Ground-state bootstrap of a double well coupled to a harmonic mode

On the whole of ℝ², with ħ = 1, H = ½(p_x² + p_y²) + V and
  V = 0.25(x² − 1)² + 2(y − x)².
Bound the ground energy E₀ on both sides.

Bounds, including derived ones, are rounded outwards (lower ones down, upper ones up). Widths and growth factors come from the printed numbers.

Expanded, V = 0.25x⁴ + 1.5x² − 4xy + 2y² + 0.25. The ground state is invariant under (x, y) → (−x, −y). The partial derivatives of V are
  V_x = x³ + 3x − 4y
  V_y = −4x + 4y
Stationarity, ⟨[H, O]⟩ = 0, gives
  O = xp_x: ⟨p_x²⟩ = ⟨x⁴⟩ + 3⟨x²⟩ − 4⟨xy⟩
  O = yp_y: ⟨p_y²⟩ = −4⟨xy⟩ + 4⟨y²⟩
  O = xp_y − yp_x: −⟨x³y⟩ − 4⟨x²⟩ + ⟨xy⟩ + 4⟨y²⟩ = 0
So E₀ = ⟨ε⟩, with ε = 0.75x⁴ + 3x² − 8xy + 4y² + 0.25.

Every state has ⟨O†O⟩ ≥ 0, and the ground state also has ⟨O†[H, O]⟩ ≥ 0, as O cannot lower its energy. For O = ∂_x + W, with a polynomial W, these are ⟨P⟩ ≥ 0 and ⟨N⟩ ≥ 0, where
  P = xV_x + W² − W_x, N = ½V_xx − 2WV_x + 0.5|∇W|², and likewise in the other variables.

From below:
  O = ∂_x + 1.6x − 1.3y: P₁ = x⁴ + 5.56x² − 8.16xy + 1.69y² − 1.6
  O = ∂_y − 1.3x + 1.5y: P₂ = 1.69x² − 7.9xy + 6.25y² − 1.5
  ε − 0.5P₁ − 0.5P₂ = 0.25x⁴ − 0.625x² + 0.03xy + 0.03y² + 1.8
This equals 1.39 + Σ vᵀGv, where the positive pivots of G's Gaussian elimination show that it is a sum of squares:
  v = (x², 1), G = [0.25, −0.317; −0.317, 0.41], pivots ≈ 0.25, 0.0080
  v = (y, x), G = [0.03, 0.015; 0.015, 0.009], pivots ≈ 0.030, 0.0015
Hence E₀ ≥ 1.39.

Give weight 1 to x and weight 2 to y and each momentum. Both conditions, for all O up to a total weight, and stationarity, for products of two such O, form a semidefinite program in the moments. Its least and greatest ⟨H⟩ bound E₀, and its duals are checked exactly. The width between the bounds is relative to the zero-point energy, E₀ − min V ≈ 1.72.

constraints | free moments | lower | upper | width | seconds
⟨V⟩ with position moments only | 4 | 0 | none | — | 0.01
weight 2, without ⟨O†[H, O]⟩ ≥ 0 | 4 | 1.47 | none | — | 0.01
weight 2 (6 operators) | 4 | 1.47 | 1.85 | 0.22 | 0.03
weight 3 (10 operators) | 8 | 1.710 | 1.789 | 0.046 | 0.04
weight 4 (20 operators) | 13 | 1.72281 | 1.7248 | 0.0012 | 0.09
weight 5 (30 operators) | 22 | 1.7229313 | 1.722953 | 1.3×10⁻⁵ | 0.2
weight 6 (50 operators) | 29 | 1.72293332 | 1.72293333 | 5.8×10⁻⁹ | 0.8

Trial states give E₀ ≤ 2.151 (Hartree product) and E₀ ≤ 1.72293333 (44 oscillator states a variable). The bootstrap's upper bound passes the first at weight 2.

With constraints left out at weight 4, each bound's distance from the opposite end of the best interval, [1.72293332, 1.72293333], grows by the factor in brackets:

restriction | lower | upper
no product of two momenta | 1.7215 (×12) | 1.734 (×5.9)
no O above weight 2 mixes variables | 1.7208 (×17) | 1.744 (×11)
⟨O†O⟩ only to weight 3 | 1.7214 (×12) | 1.747 (×13)
no O of weight 4 acts on x | 1.712 (×89) | 1.773 (×27)
no O of weight 4 acts on y | 1.7191 (×31) | 1.741 (×9.7)

The same constraints bound other means. The further columns are uncertified.

mean of | certified at weight 4 | a loose optimum at weight 2, without ⟨O†[H, O]⟩ ≥ 0 | Hartree product state
x² | [0.6050, 0.6103] | 1.12 | 0.55
y² | [0.6570, 0.6626] | 1.14 | 0.57
xy | [0.4564, 0.4619] | 0.95 | 0.32
x⁴ | [0.9091, 0.9173] | 1.25 | 0.68
p_x² | [0.8983, 0.9009] | 0.78 | 1.07

The covariance of x and y is in [0.4564, 0.4619], so they are correlated. O = x + 0.92y − 0.07x³ has zero mean, ⟨O[H, O]⟩ ≤ 0.8162 and ⟨O²⟩ ≥ 1.7979, so E₁ − E₀ ≤ 0.454 (diagonalization gives 0.444). The harmonic approximation min V + ½Σω, with min V ≈ 0 and ω ≈ 0.94, 3.02, gives 1.98, which is provably too high.